Is Seidl's plan optimal for three electrons with a softened Coulomb repulsion?

On a continuous line, the unit cells from x = 0 to 10 have constant densities ρ = A 0.85, B 0.6, C 0.45, D 0.35, E 0.25, F 0.15, G 0.15, H 0.1, J 0.05, K 0.05. Pairs at distance d repel with w = 1/√(d² + 20.25). V is the least mean repulsion of any plan, a joint distribution of the 3 positions with density ρ.

Bounds on V are rounded outwards (lower ones down, upper ones up), and percentages come from the printed numbers. Numbers after “at least” are rounded down, and those after “within” up, as is the constant κ.

With ∫xρ = 8.25 and ∫x²ρ = 38.60, the mean d² of a pair is at most (38.60 − 68.06/3) ≈ 15.9, which would need a fixed centre of mass. As w is falling and convex in d², V ≥ 0.498.

The running totals of ρ are 0.85, 1.45, 1.9, 2.25, 2.5, 2.65, 2.8, 2.9, 2.95, 3. Seidl's plan puts particles where they reach t, t + 1 and t + 2, for t uniform in (0, 1), moving linearly through
t | positions | repulsion, at the unrounded positions
0 | 0, 1.25, 3.29 | 0.596
0.25 | 0.29, 1.67, 4 | 0.581
0.45 | 0.53, 2, 4.8 | 0.561
0.5 | 0.59, 2.11, 5 | 0.556
0.65 | 0.76, 2.44, 6 | 0.527
0.8 | 0.94, 2.78, 7 | 0.500
0.85 | 1, 2.89, 7.5 | 0.487
0.9 | 1.08, 3, 8 | 0.474
0.95 | 1.17, 3.14, 9 | 0.450
1 | 1.25, 3.29, 10 | 0.428
Integrating over t gives V ≤ 0.5413658. The plan would be optimal if w were convex in d, but w is concave below d ≈ 3.18. The tangent at d = 5.73 stays under w down to 0, and using it on that stretch makes w convex and gives V ≥ 0.5220628. The two differ because neighbours come within 1.25.

A plan on cell centres becomes a continuous one, with the same distances, when all particles slide together across their cells. This one gives V ≤ 0.5407:
probability | cells | d | repulsion, rounded
0.15 | ABE | 1, 4, 3 | 0.2169 + 0.1661 + 0.1849 = 0.5679
0.15 | ABF | 1, 5, 4 | 0.2169 + 0.1487 + 0.1661 = 0.5317
0.15 | ACD | 2, 3, 1 | 0.2031 + 0.1849 + 0.2169 = 0.6049
0.1 | ACE | 2, 4, 2 | 0.2031 + 0.1661 + 0.2031 = 0.5723
0.1 | ACG | 2, 6, 4 | 0.2031 + 0.1333 + 0.1661 = 0.5025
0.05 | ACJ | 2, 8, 6 | 0.2031 + 0.1089 + 0.1333 = 0.4453
0.05 | ACK | 2, 9, 7 | 0.2031 + 0.0994 + 0.1202 = 0.4227
0.1 | ADD | 3, 3, 0 | 0.1849 + 0.1849 + 0.2222 = 0.5920
0.05 | BBG | 0, 5, 5 | 0.2222 + 0.1487 + 0.1487 = 0.5196
0.1 | BBH | 0, 6, 6 | 0.2222 + 0.1333 + 0.1333 = 0.4888

For a lower bound, take any plan and round each coordinate up or down at random, independently and without bias, to a mesh of spacing h. That adds a variance of h²/6 on average, so if w″ ≤ κ the repulsion rises by at most κh²/6 for each pair, or κh²/2 in all. Here w″ peaks at d² = 30.375, and κ = 0.00223 suffices. Whatever the plan, each cell's weight goes equally to its ends, giving node occupations m. So for any potential u on the nodes, the rounded plan costs at least the mesh bound, Σmu + min(repulsion − Σu), minimized over all their configurations. For h = 1, with an optimal u rounded:
x = 0, 1, 2, 3, 4, 5, 6, 7, 8, 9, 10: m = 0.425, 0.725, 0.525, 0.4, 0.3, 0.2, 0.15, 0.125, 0.075, 0.05, 0.025; u = 0.1632, 0.1932, 0.2053, 0.201, 0.1769, 0.1413, 0.1064, 0.0737, 0.0452, 0.0208, 0
Rounded down, Σmu is 0.50854 and the minimum is 0.02670, with particles at 1, 1 and 5.

Finer meshes, with upper bounds from sliding plans across cells of side h (the best of which stands for V in gap/V), give
h | nodes | mesh bound | κh²/2, rounded up | V ≥ | V ≤ | gap/V | time
1 | 11 | 0.5352 | 0.0012 | 0.5340 | 0.5407 | 1.2% | 0.01 s
1/2 | 21 | 0.53719 | 0.00028 | 0.53691 | 0.53835 | 0.27% | 0.02 s
1/4 | 41 | 0.53762 | 0.00007 | 0.53755 | 0.53794 | 0.073% | 0.03 s
1/8 | 81 | 0.537738 | 0.000018 | 0.537720 | 0.537813 | 0.017% | 0.09 s
1/16 | 161 | 0.5377658 | 0.0000044 | 0.5377614 | 0.5377847 | 0.0043% | 0.5 s
1/32 | 321 | 0.5377729 | 0.0000011 | 0.5377718 | 0.5377778 | 0.0011% | 3 s

In the finest mesh plan, particles can coincide, and the centre of mass has variance 0.36, against 0.78 in Seidl's. A particle's mean distance to its nearest neighbour, by its cell, is (uncertified)
cell | A | B | C | D | E | F | G | H | J | K
Seidl's plan | 1.51 | 1.51 | 1.70 | 2.12 | 2.62 | 3.22 | 3.89 | 4.61 | 5.43 | 6.29
mesh plan | 1.80 | 0.66 | 1.39 | 0.57 | 2.39 | 3.94 | 5.06 | 5.43 | 6.12 | 6.95

The best of these bounds are 0.5377718 ≤ V ≤ 0.5377778, so Seidl's plan is too high by at least 0.66%. Changing the range in w = 1/√(d² + s), and taking the better of the mesh h = 1/16 and the bounds from Seidl's plan:
s | V ≥ | V ≤ | Seidl's plan | which is
2.25 | 0.96057 | 0.96068 | 0.96068 | within 0.012%, but not proved optimal
6.25 | 0.775169 | 0.775248 | 0.775948 | too high by at least 0.090%
49 | 0.38247 | 0.38249 | 0.38509 | too high by at least 0.67%
182.25 | 0.213971 | 0.213973 | 0.214760 | too high by at least 0.36%